Zero-point energy of singlet ClPbBr with the exact kinetic energy

In singlet ClPbBr, let ρ₁ and ρ₂ be the vectors from the central Pb to Cl and Br, in units of 2.486 and 2.637 Å, and θ the angle between them. Put uᵢ = 1/|ρᵢ|, zᵢ = 1 − uᵢ and d = cos θ + 0.19. With the commonest isotopes and the centre of mass removed, in cm⁻¹,

H = −0.078∇₁² − 0.03072∇₂² − (0.1145∇₁ + 0.108∇₂)² + V₁ + V₂ + (0.078u₁² + 0.03072u₂²)(118000d² + 21000d³) + W,
V₁ = 253000z₁² − 337000z₁³ + 10000000z₁⁶,
V₂ = 244000z₂² − 366000z₂³ + 20000000z₂⁶,
W = 41000z₁z₂ + 5900z₁u₁d + 6800z₂u₂d.

The potential was fitted to B3LYP/def2-TZVPP gradients near equilibrium, except for the sixth powers, which were added to keep each Vᵢ above most of its quadratic term. The rounded numbers define H. Bound the lowest of its levels E₀ ≤ E₁ ≤ … with zero angular momentum. All claims are about this model, not about experiment.

Bounds, including any figure marked "at least", are rounded outwards (lower ones down, upper ones up), and the coefficients of inequalities in the safe direction. Gaps and percentages come from the printed bounds.

Three steps lead to a solvable operator below H. The term with the sum of gradients is the central Pb atom's kinetic energy, which is nonnegative and is dropped. By Sturm's theorem V₁ ≥ 201000z₁² and V₂ ≥ 198000z₂². And completing squares, 41000z₁z₂ ≥ −16300z₁² − 25800z₂², 5900z₁u₁d ≥ −4300z₁² − 26000·0.078u₁²d² and 6800z₂u₂d ≥ −14500z₂² − 26000·0.03072u₂²d².

At zero angular momentum ψ depends only on the lengths ρᵢ and on c = cos θ, and on ρ₁ρ₂ψ each −∇ᵢ² acts as −∂²/∂ρᵢ² + uᵢ²L², with L² = −∂_c(1 − c²)∂_c. What is left therefore separates, since both bonds see the same angular operator L² + 92000d² + 21000d³. Its lowest levels λ are at least 296.96, 891.1 and 1483.81, as found in Legendre polynomials with the potential among high degrees replaced by its minimum.

Each bond is then a Kratzer problem k(−∂²/∂ρ² + λu²) + Dz², with levels D(1 − g/n²) for g = D/k and n = v + ½ + √(g + λ + ¼), v = 0, 1, …. For Pb–Cl, k = 0.078 and D = 201000 − 16300 − 4300 = 180400, so g ≈ 2312820 and the lowest has n − √g ≈ 0.597712 and an energy of at least 141.72. For Pb–Br, k = 0.03072 and D = 198000 − 25800 − 14500 = 157700, so g ≈ 5133460 and the lowest has n − √g ≈ 0.565588 and an energy of at least 78.7. Adding the two bonds' energies at the same λ, for quanta (v₁, v₂, angular), gives E₀ ≥ 220.42 from (0, 0, 0), E₁ ≥ 284.92 from (0, 0, 1), E₂ ≥ 349.25 from (0, 0, 2) and E₃ ≥ 359.43 from (0, 1, 0) (300 ms).

That bound on E₀ is 73.3 under the best upper bound below, or 25% of E₀. In the best trial state below (uncertified), the central atom's kinetic energy accounts for 28.4 of it, the lowered stretching curves for 24.9 and the cross terms for 18.8; the other 1.2 is gained by relaxing the state.

Temple's inequality needs a bound on E₁ above E₀ ≈ 293.7, and 284.92 is below it. Call the separable operator H₀. The levels of H₀ + t(H − H₀) rise with t, so a lower bound at one t holds at all larger t, and for H. If at some t a level's Ritz value is under the known bound on the next, Lehmann's method bounds that level and all lower ones from below. Starting from the separable state (0, 0, 2), with 520 functions (23 s):

t | known | Ritz value of the level beneath, at this t | new bounds
0.68 | E₂ ≥ 349.25 | 345.8 | E₁ ≥ 345.8

Now take ρ₁^1667.2 exp(−1666ρ₁) ρ₂^2400.2 exp(−2399ρ₂) (1 − cos θ)^178(1 + cos θ)^121 times a polynomial in ρ₁, ρ₂ and cos θ. All integrals are rational multiples of its norm (3.4 s). The Ritz energy ε is an upper bound, and with E₁ ≥ 345.8 and the variance σ², Temple's lower bound is ε − σ²/(345.8 − ε), provided that the denominator is positive.

degree | functions | ε | σ² | Temple's bound | gap/E₀
0 | 1 | 294.5 | 313.6 | 288.3 | 2.1%
2 | 10 | 293.76 | 30.92 | 293.16 | 0.20%
4 | 35 | 293.7110 | 0.4064 | 293.7031 | 0.0027%
6 | 84 | 293.710559 | 0.003229 | 293.710496 | 2.1×10⁻⁵%
8 | 165 | 293.710557 | 2.857×10⁻⁵ | 293.710555 | 6.8×10⁻⁷%

So 293.710555 ≤ E₀ ≤ 293.710557 for singlet ClPbBr. The harmonic frequencies of this H are 304.290, 204.005 and 80.097, and half their sum, 294.196, is too high by at least 0.48. The best state has ⟨z₁⟩ = 0.00126, ⟨z₂⟩ = 0.000845 and ⟨d⟩ = −0.0010, uncertified.

Gaps and ratios use the printed bounds unless stated. Intermediate decimals and uncertified values are each rounded from full precision. The final lower bound is the row of degree 8.